Josephson-coupled rotors on an open chain of six sites

Each site has an angle θᵢ of period 2π, with Lᵢ = −i∂/∂θᵢ and θᵢⱼ = θᵢ − θⱼ. Enclose the lowest eigenvalue E₀ of
  (a) H = 3L₁² + 3L₂² + L₃² + L₄² + 3L₅² + 3L₆² − 20 cos θ₁₂ − 60 cos θ₂₃ − 60 cos θ₃₄ − 60 cos θ₄₅ − 20 cos θ₅₆
  (b) H = 2L₁² + 2L₂² + 3L₃² + 3L₄² + 2L₅² + 2L₆² − 12 cos θ₁₂ − 6 cos θ₂₃ − 12 cos θ₃₄ − 6 cos θ₄₅ − 12 cos θ₅₆
  (c) H = 2L₁² + L₂² + L₃² + L₄² + L₅² + L₆² − 40 cos θ₁₂ − 12 cos θ₂₃ − 40 cos θ₃₄ − 16 cos θ₄₅ − 40 cos θ₅₆
  (d) H = L₁² + L₂² + L₃² + L₄² + 2L₅² + L₆² − 6 cos θ₁₂ − 60 cos θ₂₃ − 16 cos θ₃₄ − 60 cos θ₄₅ − 6 cos θ₅₆

Bounds are rounded outwards (lower ones down, upper ones up). Percentages come from the rounded numbers as printed.

(a) For positive ψ, the least value of Hψ/ψ is a lower bound (Barta). Take ln ψ = cos θ₁₂ + 2 cos θ₂₃ + 3 cos θ₃₄ + 2 cos θ₄₅ + cos θ₅₆. With aᵢⱼ for its coefficients and sᵢ = Σⱼ aᵢⱼ, Lᵢ²ψ/ψ = Σⱼ aᵢⱼ cos θᵢⱼ − (Σⱼ aᵢⱼ sin θᵢⱼ)², and by Cauchy–Schwarz the square is at most sᵢΣⱼ aᵢⱼ sin²θᵢⱼ. The sites have s = 1, 3, 5, 5, 3, 1. For H = Σ CᵢLᵢ² − Σ Jᵢⱼ cos θᵢⱼ, a bond with cosine c then contributes at least −aᵢⱼ(Cᵢsᵢ + Cⱼsⱼ)(1 − c²) − [Jᵢⱼ − aᵢⱼ(Cᵢ + Cⱼ)]c:
  1–2, 5–6: −12(1 − c²) − 14c ≥ −193/12, at c = 7/12
  2–3, 4–5: −28(1 − c²) − 52c ≥ −365/7, at c = 13/14
  3–4: −30(1 − c²) − 54c ≥ −543/10, at c = 9/10
Adding the minima, E₀ ≥ −190.7524.

For an upper bound, take cos⁴(θ₁₂/2) cos¹⁰(θ₂₃/2) cos¹⁴(θ₃₄/2) cos¹⁰(θ₄₅/2) cos⁴(θ₅₆/2). These bonds form a tree, so their angles are independent. A power n has ⟨cos θ⟩ = n/(n + 1), and adds n²/(8n − 4) to ⟨L²⟩ at each end. So ⟨H⟩ = 6·(4/7) + 4·(25/19) + 2·(49/27) + 4·(25/19) + 6·(4/7) − 20·(4/5) − 60·(10/11) − 60·(14/15) − 60·(10/11) − 20·(4/5) ≤ −176.0778.

Hence −190.7524 ≤ E₀ ≤ −176.0778, a gap of 33% of the trial energy's height above the classical minimum (220 − 176.0778 = 43.9222).

(b) Take ln ψ = cos θ₁₂ + (1/2) cos θ₂₃ + (1/2) cos θ₃₄ + (1/2) cos θ₄₅ + cos θ₅₆. The sites have s = 1, 3/2, 1, 1, 3/2, 1. The bonds give
  1–2, 5–6: −5(1 − c²) − 8c ≥ −41/5, at c = 4/5
  2–3, 4–5: −3(1 − c²) − (7/2)c ≥ −193/48, at c = 7/12
  3–4: −3(1 − c²) − 9c ≥ −9, at c = 1
Adding the minima, E₀ ≥ −4013/120 ≥ −33.4417.

For an upper bound, take cos⁴(θ₁₂/2) cos²(θ₂₃/2) cos⁴(θ₃₄/2) cos²(θ₄₅/2) cos⁴(θ₅₆/2). So ⟨H⟩ = 4·(4/7) + 5·(1/3) + 6·(4/7) + 5·(1/3) + 4·(4/7) − 12·(4/5) − 6·(2/3) − 12·(4/5) − 6·(2/3) − 12·(4/5) = −382/15 ≤ −25.4666.

Hence −33.4417 ≤ E₀ ≤ −25.4666, a gap of 35% of the trial energy's height above the classical minimum (48 − 25.4666 = 22.5334).

(c) Take ln ψ = (5/2) cos θ₁₂ + (1/2) cos θ₂₃ + (5/2) cos θ₃₄ + cos θ₄₅ + 3 cos θ₅₆. The sites have s = 5/2, 3, 3, 7/2, 4, 3. The bonds give
  1–2: −20(1 − c²) − (65/2)c ≥ −2125/64, at c = 13/16
  2–3: −3(1 − c²) − 11c ≥ −11, at c = 1
  3–4: −(65/4)(1 − c²) − 35c ≥ −35, at c = 1
  4–5: −(15/2)(1 − c²) − 14c ≥ −421/30, at c = 14/15
  5–6: −21(1 − c²) − 34c ≥ −730/21, at c = 17/21
Adding the minima, E₀ ≥ −127.9984.

For an upper bound, take cos¹⁰(θ₁₂/2) cos⁶(θ₂₃/2) cos¹²(θ₃₄/2) cos⁸(θ₄₅/2) cos¹²(θ₅₆/2). So ⟨H⟩ = 3·(25/19) + 2·(9/11) + 2·(36/23) + 2·(16/15) + 2·(36/23) − 40·(10/11) − 12·(6/7) − 40·(12/13) − 16·(8/9) − 40·(12/13) ≤ −120.7397.

Hence −127.9984 ≤ E₀ ≤ −120.7397, a gap of 27% of the trial energy's height above the classical minimum (148 − 120.7397 = 27.2603).

(d) Take ln ψ = (1/2) cos θ₁₂ + (7/2) cos θ₂₃ + (1/2) cos θ₃₄ + 3 cos θ₄₅ + (1/2) cos θ₅₆. The sites have s = 1/2, 4, 4, 7/2, 7/2, 1/2. The bonds give
  1–2: −(9/4)(1 − c²) − 5c ≥ −5, at c = 1
  2–3: −28(1 − c²) − 53c ≥ −5945/112, at c = 53/56
  3–4: −(15/4)(1 − c²) − 15c ≥ −15, at c = 1
  4–5: −(63/2)(1 − c²) − 51c ≥ −365/7, at c = 17/21
  5–6: −(15/4)(1 − c²) − (9/2)c ≥ −51/10, at c = 3/5
Adding the minima, E₀ ≥ −130.3233.

For an upper bound, take cos⁴(θ₁₂/2) cos¹⁴(θ₂₃/2) cos⁸(θ₃₄/2) cos¹²(θ₄₅/2) cos⁴(θ₅₆/2). So ⟨H⟩ = 2·(4/7) + 2·(49/27) + 2·(16/15) + 3·(36/23) + 3·(4/7) − 6·(4/5) − 60·(14/15) − 16·(8/9) − 60·(12/13) − 6·(4/5) ≤ −121.8910.

Hence −130.3233 ≤ E₀ ≤ −121.8910, a gap of 32% of the trial energy's height above the classical minimum (148 − 121.891 = 26.109).